Densest packings on the quartz net that avoid given separations

The infinite quartz net has sites (1,0,0), (0,1,1), (1,1,2), repeated with periods (2,0,0), (0,2,0) and (0,0,3), with metric R² = 2x² + 2xy + 2y² + z². Each site has an occupation n = 0 or 1. Pairs fall into symmetry classes, and no two particles may form a pair of an excluded class.

class | R² | example | pairs per site
1 | 3 | (1,0,0) to (0,1,1) | 2
2 | 6 | (1,0,0) to (1,1,2) | 2
3 | 7 | (−1,0,0) to (0,1,1) | 2
4 | 8 | (1,0,0) to (1,2,0), ends share 1 class-1 neighbour | 2

Bound the greatest density θ of this hard-core gas, over all configurations, when the excluded classes are {1}, {1, 2}, {1, 2, 3} or {1, 2, 3, 4}.

An inequality that holds in every state of a small cluster can be averaged over all the cluster's symmetry images. That makes it a linear constraint on θ = ⟨n⟩ in any configuration, periodic or not. Below, a, b, c, … are the values on a cluster's sites, in order, and brackets give the classes of their pairs.

Excluding {1}.
On the pair a (1,0,0), b (0,1,1) [excluded], ⟨(1−a)(1−b)⟩ = 1 − 2θ ≥ 0. Hence θ ≤ 1/2.
With particles only where z ≡ 0 mod 2 (6-site cell, space group P6₄22), θ = 1/2 is attained.

Excluding {1, 2}.
On the right triangle a (1,0,0), b (0,1,1), c (1,1,2) [all pairs excluded], only one particle fits, so 1 − 3θ ≥ 0. Hence θ ≤ 1/3.
With particles only where x ≡ 0 mod 2 (3-site cell, space group C222), θ = 1/3 is attained.

Excluding {1, 2, 3}. The bound θ ≤ 1/3 still holds.
With the same packing, θ = 1/3 is attained.

Excluding {1, 2, 3, 4}.
On a (−1,1,−1), b (1,1,−1), c (−1,0,0), d (1,0,0), e (−1,2,0), f (1,2,0), g (2,−1,1), k (−2,1,1), l (0,1,1), m (2,1,1), o (−2,3,1), p (1,−1,2), r (−1,1,2), s (1,1,2), t (−1,3,2), u (1,0,3), v (−1,2,3), add these lines, whose means follow the arrows:
  −(c + f + g + k + m + o + p + t) − 3(a + b + u + v) − 6(d + e + r + s) − 10l → −54θ
  2(dr + es) − 2(cp + ft) → 0, in a further class 6, with R² = 10
  af + bc + co + dk + em + fg + gr + kt + mp + os + pv + tu − 3(cg + fo + kp + mt) → 0, in a further class 7, with R² = 15
Over 312 allowed states the least sum is −10, so 5 − 27θ ≥ 0. Hence θ ≤ 5/27.
With particles only at (1,0,0), (4,3,1), (−1,−1,2), (3,1,2), (1,3,2), with periods (0,0,3), (6,0,0), (0,6,0) (27-site cell, space group C222), θ = 5/27 is attained.

excluded classes | sites in the largest cluster that the bound uses | upper bound | packing's density | gap relative to that density
{1} | 2 | 1/2 | 1/2 | 0
{1, 2} | 3 | 1/3 | 1/3 | 0
{1, 2, 3} | 3 | 1/3 | 1/3 | 0
{1, 2, 3, 4} | 17 | 5/27 | 5/27 | 0